A sum of squares for a Heisenberg magnet on a wheel with five spokes

Site i has spin sᵢ and spin vector Sᵢ (ħ = 1). Enclose the lowest eigenvalue E₀ of
  H = 2S₁·S₂ + S₁·S₅ + S₁·S₆ + S₂·S₃ + S₂·S₆ + S₃·S₄ + S₃·S₆ + S₄·S₅ + S₄·S₆ + S₅·S₆, with all spins 1/2

Bounds are rounded outwards (lower ones down, upper ones up). Percentages come from the rounded numbers as printed.

The aim is to write the energy as a constant plus squares A†A, whose means cannot be negative. Write [i j] for 4Sᵢ·Sⱼ. For spins ½, [i j]² = 3 − 2[i j] and [i j][j k] + [j k][i j] = 2[i k]. H is unchanged by the site permutation (1 2)(3 5). Average the ground state over the group that this generates, and write ≃ between operators that then have equal means. Let K = 4H ≃ 2[1 2] + 2[1 5] + 2[1 6] + 2[3 4] + 2[3 6] + [4 6], and take
  A₁ = 9 + 2[1 2] − [1 4] − 2[1 6] + 4[2 3] − 2[4 6]
    A₁² = 168 + 28[1 2] − 12[1 4] − 40[1 6] + 40[2 3] − 40[4 6] − 4[2 4] − 8[2 6] + 16[1 3] − 8[1 2][4 6] − 8[1 4][2 3] − 16[1 6][2 3] − 16[2 3][4 6] ≃ 168 + 28[1 2] − 16[1 4] − 48[1 6] + 40[1 5] − 40[4 6] + 16[1 3] − 8[1 2][4 6] − 8[1 4][2 3] − 16[1 6][2 3] − 16[1 5][4 6]
  A₂ = 7 + 2[1 2] + [1 6] + [2 3] + [2 6]
    A₂² = 70 + 22[1 2] + 16[1 6] + 12[2 3] + 16[2 6] + 4[1 3] + 2[1 6][2 3] + 2[3 6] ≃ 70 + 22[1 2] + 32[1 6] + 12[1 5] + 4[1 3] + 2[1 6][2 3] + 2[3 6]
  A₃ = 2[1 3] + [1 4] + [2 3]
    A₃² = 18 − 8[1 3] + 4[3 4] + 4[1 2] − 2[1 4] + 2[1 4][2 3] − 2[2 3] ≃ 18 − 8[1 3] + 4[3 4] + 4[1 2] − 2[1 4] + 2[1 4][2 3] − 2[1 5]
  A₄ = 8 + [1 5] + 2[4 5] + [4 6] + 2[5 6]
    A₄² = 94 + 14[1 5] + 28[4 5] + 22[4 6] + 28[5 6] + 4[1 4] + 2[1 5][4 6] + 4[1 6] ≃ 94 + 14[1 5] + 28[3 4] + 22[4 6] + 28[3 6] + 4[1 4] + 2[1 5][4 6] + 4[1 6]
Let W = A₁² + 8A₂² + 4A₃² + 8A₄², and compare it with the energy term by term:
operator | coefficient in W | in 120K
[1 2] | 28 + 8·22 + 4·4 = 220 | 240
[1 5] | 40 + 8·12 + 4·(−2) + 8·14 = 240 | 240
[1 6] | −48 + 8·32 + 8·4 = 240 | 240
[3 4] | 4·4 + 8·28 = 240 | 240
[3 6] | 8·2 + 8·28 = 240 | 240
[4 6] | −40 + 8·22 = 136 | 120
[1 4] | −16 + 4·(−2) + 8·4 = 8 | 0
[1 3] | 16 + 8·4 + 4·(−8) = 16 | 0
[1 2][4 6] | −8 | 0
[1 4][2 3] | −8 + 4·2 = 0 | 0
[1 6][2 3] | −16 + 8·2 = 0 | 0
[1 5][4 6] | −16 + 8·2 = 0 | 0
1 | 168 + 8·70 + 4·18 + 8·94 = 1552 | 0
So 120K ≃ W − 1552 + 20[1 2] − 16[4 6] − 8[1 4] − 16[1 3] + 8[1 2][4 6]. As ⟨W⟩ ≥ 0 and each bracket is −3 or 1, 4E₀ ≥ (−1552 − 60 − 16 − 8 − 16 − 24)/120 = −419/30 ≥ −13.9667.

For an upper bound, take −3a + 4b − c, where a = (1,2)(3,4)(5,6), b = (1,2)(3,6)(4,5), c = (1,4)(2,6)(3,5) are products of singlets (↑↓ − ↓↑)/√2. Between two of them, Sᵢ·Sⱼ is −3/4 or 3/4 times the overlap if their bonds link i to j in an odd or even number of steps, and otherwise 0. So
  ⟨a|H|a⟩ = (3/4)(−2 − 1 − 1) = −3
  ⟨a|b⟩ = −1/2, ⟨a|H|b⟩ = (−3/8)(−2 − 1 − 1 − 1 + 1 − 1) = 15/8
  ⟨a|c⟩ = 1/4, ⟨a|H|c⟩ = (3/16)(−2 − 1 + 1 − 1 − 1 − 1 + 1 + 1 − 1 − 1) = −15/16
  ⟨b|H|b⟩ = (3/4)(−2 − 1 − 1) = −3
  ⟨b|c⟩ = 1/4, ⟨b|H|c⟩ = (3/16)(−2 + 1 + 1 + 1 − 1 + 1 − 1 − 1 − 1 + 1) = −3/16
  ⟨c|H|c⟩ = (3/4)(−1) = −3/4
and ⟨H⟩ = [9·(−3) − 24·(15/8) + 6·(−15/16) + 16·(−3) − 8·(−3/16) − 3/4]/[9 − 24·(−1/2) + 6·(1/4) + 16 − 8·(1/4) + 1] = −3.33.

Hence −3.4917 ≤ E₀ ≤ −3.33, a gap of 4.9% of the trial energy's depth below the spectrum's mean (at 0). Numerically (uncertified) E₀ ≈ −3.3311, so the lower bound has over 99% of the slack.